Ground-state bootstrap of a circuit of four Josephson junctions on three islands

Superconducting islands 1, 2 and 3 and the ground, 0, are joined by the junctions 1–0 (area 0.5), 1–2, 1–3 and 2–3. A junction of the default area, 1, has capacitance C and Josephson energy 0.5, in units of e²/2C. A further capacitance 0.5C joins each of 1–0, 2–0 and 3–0. H = 4nᵀc⁻¹n + V, where c is the capacitance matrix in units of C, nⱼ = −i ∂/∂φⱼ counts Cooper pairs, with no cut-off, and
  V = −0.25 cos φ₁ − 0.5 cos(φ₁ − φ₃) − 0.5 cos(φ₁ − φ₂) − 0.5 cos(φ₂ − φ₃).
Bound the ground energy E₀ on both sides.

Bounds, including derived ones, are rounded outwards (lower ones down, upper ones up). Gaps and growth factors come from the printed numbers, and keep two significant digits.

Here c = [3, −1, −1; −1, 2.5, −1; −1, −1, 2.5], so the charging energy is (84n₁² + 112n₁n₂ + 112n₁n₃ + 104n₂² + 128n₂n₃ + 104n₃²)/35. The ground state is invariant under (φ₁, φ₂, φ₃) → (−φ₁, −φ₂, −φ₃) and (φ₂, φ₃) → (φ₃, φ₂). For an angle θ, write i[H, θ] = 2κm with [θ, m] = i, and V′ = i[m, V]. The stationarity of m sin tθ is the recursion 2κt⟨m cos tθ m⟩ = ⟨V′ sin tθ⟩ − ½κt³⟨cos tθ⟩. For instance, at t = 1:
  θ = φ₁: κ = 2.4, m = (3n₁ + 2n₂ + 2n₃)/3, V′ = (3 sin φ₁ + 2 sin(φ₁ − φ₃) + 2 sin(φ₁ − φ₂))/12
    ⟨m cos θ m⟩ = (15 − 144⟨cos φ₁⟩ + 10⟨cos φ₂⟩ + 10⟨cos φ₃⟩ − 15⟨cos 2φ₁⟩ − 10⟨cos(2φ₁ − φ₃)⟩ − 10⟨cos(2φ₁ − φ₂)⟩)/576
  θ = φ₁ − φ₃: κ = 76/35, m = (7n₁ − 2n₂ − 12n₃)/19, V′ = (7 sin φ₁ + 38 sin(φ₁ − φ₃) + 18 sin(φ₁ − φ₂) + 20 sin(φ₂ − φ₃))/76
    ⟨m cos θ m⟩ = (1330 + 245⟨cos φ₃⟩ − 5776⟨cos(φ₁ − φ₃)⟩ + 700⟨cos(φ₁ − φ₂)⟩ + 630⟨cos(φ₂ − φ₃)⟩ − 245⟨cos(2φ₁ − φ₃)⟩ − 1330⟨cos(2φ₁ − 2φ₃)⟩ − 630⟨cos(2φ₁ − φ₂ − φ₃)⟩ − 700⟨cos(φ₁ + φ₂ − 2φ₃)⟩)/23104

For a real periodic F, H is the local energy ε = (H exp F)/exp F plus a positive form in the operators ∂ⱼ − ∂ⱼF. Take
  F = 0.1 cos φ₁ + 0.2 cos(φ₁ − φ₃) + 0.2 cos(φ₁ − φ₂) + 0.2 cos(φ₂ − φ₃)
  ∂₁F = −0.1 sin φ₁ − 0.2 sin(φ₁ − φ₃) − 0.2 sin(φ₁ − φ₂)
  ∂₂F = 0.2 sin(φ₁ − φ₂) − 0.2 sin(φ₂ − φ₃)
  ∂₃F = 0.2 sin(φ₁ − φ₃) + 0.2 sin(φ₂ − φ₃)
  ε = (−506 − 35 cos φ₁ − 56 cos φ₂ − 56 cos φ₃ + 42 cos 2φ₁ − 390 cos(φ₁ − φ₃) − 390 cos(φ₁ − φ₂) − 294 cos(φ₂ − φ₃) + 56 cos(2φ₁ − φ₃) + 56 cos(2φ₁ − φ₂) + 152 cos(2φ₁ − 2φ₃) + 144 cos(2φ₁ − φ₂ − φ₃) + 152 cos(2φ₁ − 2φ₂) + 160 cos(φ₁ + φ₂ − 2φ₃) + 160 cos(φ₁ − 2φ₂ + φ₃) + 160 cos(2φ₂ − 2φ₃))/3500
A sum of squares proves ε ≥ −0.41, so E₀ ≥ −0.41.

At level L, an operator O combines products of up to L of V's exponentials, and of up to L − 1 with one nⱼ. Every state has ⟨O†O⟩ ≥ 0, and the ground state is stationary and has ⟨O†[H, O]⟩ ≥ 0 too. The least and greatest ⟨H⟩ that they allow bound E₀, by exactly checked semidefinite duals. The gap is from the lower bound to the best trial energy, relative to the energy gained from V, −E₀ ≈ 0.214.

L | operators | lower, from ⟨O†O⟩ alone | lower | upper | gap | seconds
1 | 12 | −0.386 | −0.253 | none | 0.18 | 0.1
2 | 62 | −0.2203 | −0.21452 | 1.277 | 5.6×10⁻⁴ | 2

Trial states give E₀ ≤ −0.014 (a product state) and E₀ ≤ −0.21440 (all |nⱼ| ≤ 9). The bootstrap's upper bound can't pass about 0.49, the ground energy with n shifted by (0.5, 0.5, 0.5), whose commutators are the same. With constraints left out at level 2:

restriction | lower | distance from the best trial energy grows by
no exponential multiplies an nⱼ | −0.2196 | ×43
no product of two exponentials | −0.225 | ×88
no new operator uses φ₁ | −0.2166 | ×18
no new operator uses φ₁ − φ₃ or φ₁ − φ₂ | −0.239 | ×210
no new operator uses φ₂ − φ₃ | −0.225 | ×88

The constraints bound other means too. The last two columns are uncertified.

mean of | certified at level 2, with ⟨H⟩ ≤ the trial energy | an optimum of ⟨O†O⟩ ≥ 0 at level 1 | product state
cos φ₁ | [0.1043, 0.1063] | 0.22 | 0.11
cos(φ₁ − φ₂) | [0.2826, 0.2892] | 0.43 | 0.0026
cos(φ₂ − φ₃) | [0.2726, 0.2799] | 0.42 | 0.00052
n₁² | [0.0727, 0.0759] | 0.091 | 0.0063
n₁n₂ | [−0.0354, −0.0337] | −0.042 | 0 within 10⁻⁴
n₃² | [0.0649, 0.0678] | 0.084 | 0.00026

O = 0.2 sin φ₁ − sin(φ₁ − φ₃) − sin(φ₁ − φ₂) has zero mean, ⟨O[H, O]⟩ ≤ 2.61 and ⟨O²⟩ ≥ 1.202, so E₁ − E₀ ≤ 2.172 (diagonalization gives 2.035). With a flux phase of π on junction 2–3 instead, level 2 and a trial state put E₀ in [−0.14703, −0.14699], higher by at least 0.0673. Second-order perturbation theory gives −0.1828, which is provably too high.